Consistent marginals for the spin-(1, 3/2) Heisenberg chain with single-ion anisotropy

Each cell n ∈ ℤ has spins aₙ and bₙ of lengths 1 and 3/2 (ħ = 1), and

H = Σₙ [aₙ·bₙ + bₙ·aₙ₊₁ + (aᶻₙ)² + (bᶻₙ)²].

Bound the ground-state energy per cell, e, by requiring a cluster's density matrix to look translation invariant.

Gaps and percentages come from the printed, rounded numbers, unless stated otherwise.

On the consecutive sites b₁, a₂, b₂, a₃, b₃ (written b₁…b₃), sharing each term equally among its copies gives

K = (1/2) [a₂·b₂ + a₃·b₃ + b₁·a₂ + b₂·a₃ + (aᶻ₂)² + (aᶻ₃)²] + (1/3) [(bᶻ₁)² + (bᶻ₂)² + (bᶻ₃)²],

whose translates add up to H. The lowest sectors of K begin at −2.8053 for total Sᶻ = ±½ (96 states), −2.472 for ±3/2 (81) and −1.802 for ±5/2 (57). So e ≥ −2.8053 (bounds are verified and rounded outwards). Averaged over translations, the true state has the same reduced density matrix (marginal) on b₁a₂b₂ and b₂a₃b₃, and minimizing ⟨K⟩ under that condition raises the bound to −2.7382. To see what matters, each row below requires one more operator to have the same mean on all its copies in the cluster. Each was picked for its gain and simplicity, from up to 13 tried at that step.

operator | copies' means in the previous optimal density matrix | e ≥ | part of the full gain so far | lost if only this row is dropped (from unrounded values)
(bᶻₙ)² | 0.42, 0.60, 0.42 | −2.7851 | 30% | 92%
aₙ·bₙ | −1.74, −2.01 | −2.7538 | 77% | 22%
bₙ·aₙ₊₁ | −1.94, −1.76 | −2.7390 | 99% | 22%

The multipliers of these conditions add terms that cancel between translates. Rounded, they give the certificate

K′ = 0.65 a₂·b₂ + 0.35 a₃·b₃ + 0.35 b₁·a₂ + 0.65 b₂·a₃ + 0.5 (aᶻ₂)² + 0.5 (aᶻ₃)² + 0.1 (bᶻ₁)² + 0.8 (bᶻ₂)² + 0.1 (bᶻ₃)².

The lowest sectors of K′ begin at −2.7396 for total Sᶻ = ±½, −2.568 for ±3/2 and −2.184 for ±5/2. So e ≥ −2.7396. The last row's −2.7390 uses the multipliers before rounding, and the full −2.7382 uses all the conditions, in separate certificates.

Matrix-product states of bond dimension χ give e ≤ −2.539 (χ = 2), −2.613 (χ = 4), −2.627 (χ = 8) and −2.629 (χ = 16 to 32). The best product state found has −1.939, so the correlation energy is about 0.690. The table's three lower bounds impose no condition, equal means for the terms of H, and equal marginals. The gap from the third to −2.629 is given relative to the correlation energy.

best cluster tried of each length | states | no condition | terms of H | marginals | gap | time
b₁a₂b₂ | 48 | −3.014 | −3.014 | −3.014 | 56% | 0.04 s
a₁…b₂ | 144 | −2.996 | −2.843 | −2.843 | 31% | 0.09 s
b₁…b₃ | 576 | −2.8053 | −2.739 | −2.7382 | 16% | 0.4 s
a₁…b₃ | 1728 | −2.814 | −2.711 | −2.710 | 12% | 8 s

Hence −2.710 ≤ e ≤ −2.629. The lower bound comes from the marginals on a₁…b₃, by a separate certificate that is not printed. On a₁…b₃, operators outside H close 1% of the gap left at −2.711.

uncertified mean | optimum on 5 spins | on 6 | trial state
aₙ·bₙ | −1.857 | −1.837 | −1.810
bₙ·aₙ₊₁ | −1.857 | −1.855 | −1.810
(aᶻₙ)² | 0.460 | 0.457 | 0.456
(bᶻₙ)² | 0.515 | 0.525 | 0.534

The optimum has entropy 1.00 bits on b₁…b₃ but 1.85 on b₁a₂b₂, a drop that no translation-invariant state can have. On a₁…b₃ the drop is 0.90 bits.

With coefficient g on O = (aᶻₙ)² + (bᶻₙ)², equal marginals within b₁…b₃ and freshly optimized trial states with χ ≤ 16 give:

g | e ≥ | e ≤ | product state | gap | ⟨O⟩ at the optimum | in the trial state
0.25 | −3.575 | −3.493 | −2.701 | 10% | 1.279 | 1.360
0.5 | −3.270 | −3.174 | −2.427 | 13% | 1.161 | 1.205
1 | −2.7382 | −2.629 | −1.939 | 16% | 0.976 | 0.990
1.5 | −2.286 | −2.173 | −1.515 | 17% | 0.842 | 0.843
2 | −1.890 | −1.779 | −1.142 | 17% | 0.744 | 0.737